Three-index conditions on a few orbitals: GeF₂ with Ge–F1 at 3.5 Å, (6e, 6o)

The model geometry is C2v, with these bond lengths in Å: each Ge–F 1.75. Angle: F1–Ge–F2 97°. From there Ge–F1 is set to 3.5 Å, the pieces moving rigidly. H is the Coulomb Hamiltonian of 6 electrons in the 6 natural orbitals of a ¹A′ CASSCF/cc-pVDZ solution, with 22 inner orbitals (16 a′, 6 a″) kept full. This finite model is defined by its integrals in double precision, and its lower bounds say nothing about the continuum.

Orbitals (Cs labels; main atomic weights):
1 (a′): σ(Ge–F2); F2 2p 73%, Ge 4s 12%
2 (a′): on Ge; Ge 4s 80%, Ge 4p 13%
3 (a′): σ(Ge–F1); F1 2p 58%, Ge 4p 41%
4 (a′): σ*(Ge–F1); Ge 4p 56%, F1 2p 42%
5 (a″): Ge 4pπ
6 (a′): σ*(Ge–F2); Ge 4p 49%, F2 2p 10%, non-valence 32%

The determinant Φ with occupations |222000⟩ lies at −2273.9939 hartree. E is H's lowest singlet eigenvalue, in millihartree (mEh) from there, and −E will be called the correlation energy. On which orbitals must T1 and T2′ be imposed to mend the DQG lower bound?

Energy bounds are rounded outwards (lower ones down, upper ones up). The gaps and percentages that follow come from the printed numbers.

⟨H⟩ is linear in the one- and two-electron density matrices (the moments), so its minimum under conditions that every state obeys is a lower bound, here certified in interval arithmetic. The minimizing moments are called the optimum. With annihilators a, occupations n = a†a and their total N, ⟨B†B⟩ ≥ 0 for any linear combination B of monomials aa (D), a†a† (Q) or a†a (G). For aaa (T1) or a†aa (T2), the three-electron terms cancel in ⟨B†B + BB†⟩ ≥ 0. T2′ is ⟨B†B + CC†⟩ ≥ 0, where C is of type a†aa and B adds single annihilators to it. The moments are spin-invariant, and obey the sum rules ⟨X(N − 6)⟩ = ⟨XS_z⟩ = 0 for X = 1 or a†a.

Full CI (100 ¹A′ functions) gives a state Ψ with the leading weights |222000⟩ 0.668, |220200⟩ 0.301, |202020⟩ 0.014, |200220⟩ 0.0065, |022002⟩ 0.0044, |020202⟩ 0.0020 and occupations 1.985, 1.953, 1.379, 0.621, 0.045, 0.017. Ψ proves E ≤ −193.0780 and is numerically exact, so a lower bound's gap to that is its own slack. DQG gives E ≥ −194.849 in 0.2 s, a gap of 1.771 mEh, or 0.92% of the correlation energy.

Restricted to k orbitals, T1 and T2′ are matrices with one row for each operator, or k(2k² − k + 1) spin-adapted rows. The DQG optimum, with (uncertified) occupations 1.983, 1.947, 1.377, 0.622, 0.052, 0.018, violates them by over 10⁻⁵ on 9 of the 15 pairs, 20 of the 20 triples and 15 of the 15 quadruples of orbitals. An eigenvalue is the least value of a condition's mean square over B with coefficients of norm 1. Each line below adds the conditions on one of the most violated sets to DQG, or on all sets of a size at once, as separate matrices.
orbitals | rows | lowest eigenvalue | E ≥ | DQG gap closed
{3,4} | 14 | −0.0021 | −194.793 | 3.2%
{1,2} | 14 | −0.00034 | −194.838 | 0.6%
{2,3,4} | 48 | −0.0091 | −194.488 | 20%
{1,2,3} | 48 | −0.0043 | −194.714 | 7.6%
{1,2,4} | 48 | −0.0036 | −194.759 | 5.1%
{1,2,3,4} | 116 | −0.013 | −193.888 | 54%
{2,3,4,6} | 116 | −0.0099 | −194.306 | 31%
{2,3,4,5} | 116 | −0.0097 | −194.399 | 25%
{1,2,3,5} | 116 | −0.0050 | −194.627 | 13%
all pairs | 210 | – | −194.759 | 5.1%
all triples | 960 | – | −193.796 | 59%
all quadruples | 1740 | – | −193.2287 | 91%

Now grow the best of those quadruples, 1 [σ(Ge–F2)], 2 [on Ge], 3 [σ(Ge–F1)] and 4 [σ*(Ge–F1)], by adding each time the orbital that exposes the lowest eigenvalue. The DQG optimum violates T1 on the set. Take B₁ = a₃↓a₃↑a₂↑, B₂ = a₄↓a₄↑a₂↑ and B₃ = a₄↑a₃↑a₁↓ (braces are anticommutators).
rounded mean of | Ψ | DQG
{B₁†, B₁} = n₂↑n₃↑n₃↓ + (1−n₂↑)(1−n₃↑)(1−n₃↓) = 1 − n₂↑ − n₃↑ − n₃↓ + n₂↑n₃↑ + n₂↑n₃↓ + n₃↑n₃↓ | 0.6802 | 0.6709
{B₂†, B₂} = n₂↑n₄↑n₄↓ + (1−n₂↑)(1−n₄↑)(1−n₄↓) | 0.3191 | 0.3252
{B₃†, B₃} = n₁↓n₃↑n₄↑ + (1−n₁↓)(1−n₃↑)(1−n₄↑) | 0.0003 | 0.0000
{B₁†, B₂} = [n₂↑ + (1−n₂↑)]a†₃↑a†₃↓a₄↓a₄↑ = a†₃↑a†₃↓a₄↓a₄↑ | −0.4622 | −0.4578
{B₁†, B₃} = [n₃↑ + (1−n₃↑)]a†₂↑a†₃↓a₄↑a₁↓ = a†₂↑a†₃↓a₄↑a₁↓ | 0.0001 | 0.0003
{B₂†, B₃} = −[n₄↑ + (1−n₄↑)]a†₂↑a†₄↓a₃↑a₁↓ = −a†₂↑a†₄↓a₃↑a₁↓ | −0.0001 | −0.0052
For B = 2B₁ + 3B₂ + 8B₃, the last column gives ⟨B†B + BB†⟩ = 4×0.6709 + 9×0.3252 + 64×0.0000 − 12×0.4578 + 32×0.0003 − 48×0.0052 = −0.1232, against 0.0639 in Ψ.
The DQG optimum violates T2′ on the set. Take B₁ = a†₂↓a₄↑a₂↑ and B₂ = a†₄↓a₄↑a₃↑.
rounded mean of | Ψ | DQG
{B₁†, B₁} = n₂↑(1−n₂↓)n₄↑ + (1−n₂↑)n₂↓(1−n₄↑) = n₂↓ − n₂↑n₂↓ + n₂↑n₄↑ − n₂↓n₄↑ | 0.0014 | 0.0016
{B₂†, B₂} = n₃↑n₄↑(1−n₄↓) + (1−n₃↑)(1−n₄↑)n₄↓ | 0.0001 | 0.0003
{B₁†, B₂} = [n₄↑ + (1−n₄↑)]a†₂↑a†₄↓a₃↑a₂↓ = a†₂↑a†₄↓a₃↑a₂↓ | −0.0001 | −0.0047
In the last column the cross term's size exceeds the Cauchy–Schwarz limit √(0.0016×0.0003) = 0.0007. For B = B₁ + B₂, ⟨B†B + BB†⟩ = 0.0016 + 0.0003 − 2×0.0047 = −0.0075, against 0.0013 in Ψ. With 116 rows on {1,2,3,4} (0.4 s), E ≥ −193.888: 54% of the DQG gap is closed.

Adding orbital 5 or 6 would expose an eigenvalue of −0.0041 or −0.0055, so 6 [σ*(Ge–F2)] is next. The previous optimum violates T1 on the enlarged set. For B = a₆↑a₃↑a₁↑, {B†, B} = n₁↑n₃↑n₆↑ + (1−n₁↑)(1−n₃↑)(1−n₆↑) = 1 − n₁↑ − n₃↑ − n₆↑ + n₁↑n₃↑ + n₁↑n₆↑ + n₃↑n₆↑ has the mean 0.001 in Ψ, but −0.002 in that optimum. With 230 rows on {1,2,3,4,6} (1.0 s), E ≥ −193.1670: 95% of the DQG gap is closed.

Orbital 5 [Ge 4pπ] comes last. The previous optimum violates T1 on the enlarged set. Take B₁ = a₆↓a₆↑a₅↑, B₂ = a₅↑a₄↓a₄↑ and B₃ = a₅↑a₂↓a₂↑.
rounded mean of | Ψ | optimum
{B₁†, B₁} = n₅↑n₆↑n₆↓ + (1−n₅↑)(1−n₆↑)(1−n₆↓) = 1 − n₅↑ − n₆↑ − n₆↓ + n₅↑n₆↑ + n₅↑n₆↓ + n₆↑n₆↓ | 0.96929 | 0.96891
{B₂†, B₂} = n₄↑n₄↓n₅↑ + (1−n₄↑)(1−n₄↓)(1−n₅↑) | 0.68052 | 0.68005
{B₃†, B₃} = n₂↑n₂↓n₅↑ + (1−n₂↑)(1−n₂↓)(1−n₅↑) | 0.00082 | 0.00067
{B₁†, B₂} = [n₅↑ + (1−n₅↑)]a†₆↑a†₆↓a₄↓a₄↑ = a†₆↑a†₆↓a₄↓a₄↑ | 0.00026 | 0.00027
{B₁†, B₃} = [n₅↑ + (1−n₅↑)]a†₆↑a†₆↓a₂↓a₂↑ = a†₆↑a†₆↓a₂↓a₂↑ | −0.02306 | −0.02358
{B₂†, B₃} = [n₅↑ + (1−n₅↑)]a†₄↑a†₄↓a₂↓a₂↑ = a†₄↑a†₄↓a₂↓a₂↑ | −0.01333 | −0.01430
For B = B₁ + B₂ + 34B₃, the last column gives ⟨B†B + BB†⟩ = 0.96891 + 0.68005 + 1156×0.00067 + 2×0.00027 − 68×0.02358 − 68×0.01430 = −0.15182, against 0.12373 in Ψ.
The previous optimum violates T2′ on the enlarged set. Take B₁ = a†₅↓a₂↑a₁↑, B₂ = a†₂↓a₅↑a₁↑ and B₃ = a†₁↓a₅↑a₂↑.
rounded mean of | Ψ | optimum
{B₁†, B₁} = n₁↑n₂↑(1−n₅↓) + (1−n₁↑)(1−n₂↑)n₅↓ = n₅↓ + n₁↑n₂↑ − n₁↑n₅↓ − n₂↑n₅↓ | 0.96904 | 0.96867
{B₂†, B₂} = n₁↑(1−n₂↓)n₅↑ + (1−n₁↑)n₂↓(1−n₅↑) | 0.02759 | 0.02811
{B₃†, B₃} = (1−n₁↓)n₂↑n₅↑ + n₁↓(1−n₂↑)(1−n₅↑) | 0.00085 | 0.00042
{B₁†, B₂} = −[n₁↑ + (1−n₁↑)]a†₂↑a†₂↓a₅↓a₅↑ = −a†₂↑a†₂↓a₅↓a₅↑ | 0.14336 | 0.14369
{B₁†, B₃} = [n₂↑ + (1−n₂↑)]a†₁↑a†₁↓a₅↓a₅↑ = a†₁↑a†₁↓a₅↓a₅↑ | −0.00275 | −0.00295
{B₂†, B₃} = −[n₅↑ + (1−n₅↑)]a†₁↑a†₁↓a₂↓a₂↑ = −a†₁↑a†₁↓a₂↓a₂↑ | −0.00223 | −0.00232
For B = B₁ − 7B₂ − 24B₃, the last column gives ⟨B†B + BB†⟩ = 0.96867 + 49×0.02811 + 576×0.00042 − 14×0.14369 + 48×0.00295 − 336×0.00232 = −0.06160, against 0.18623 in Ψ. With 402 rows on {1,2,3,4,5,6} (1.3 s), E ≥ −193.0856: 99.6% of the DQG gap is closed, and 0.0076 mEh (0.0039% of the correlation energy) is left.

Leaving one orbital out loses part of the full gain, from DQG to T1 and T2′ on all orbitals:
orbital | occupation in Ψ | E ≥ | share of the full gain lost
1 [σ(Ge–F2)] | 1.985 | −194.148 | 60%
2 [on Ge] | 1.953 | −194.049 | 55%
3 [σ(Ge–F1)] | 1.379 | −194.060 | 55%
4 [σ*(Ge–F1)] | 0.621 | −194.080 | 56%
5 [Ge 4pπ] | 0.045 | −193.1670 | 4.6%
6 [σ*(Ge–F2)] | 0.017 | −193.716 | 36%

So 4 of the 6 orbitals, with 29% of the rows, bring 54% of what all 6 gain.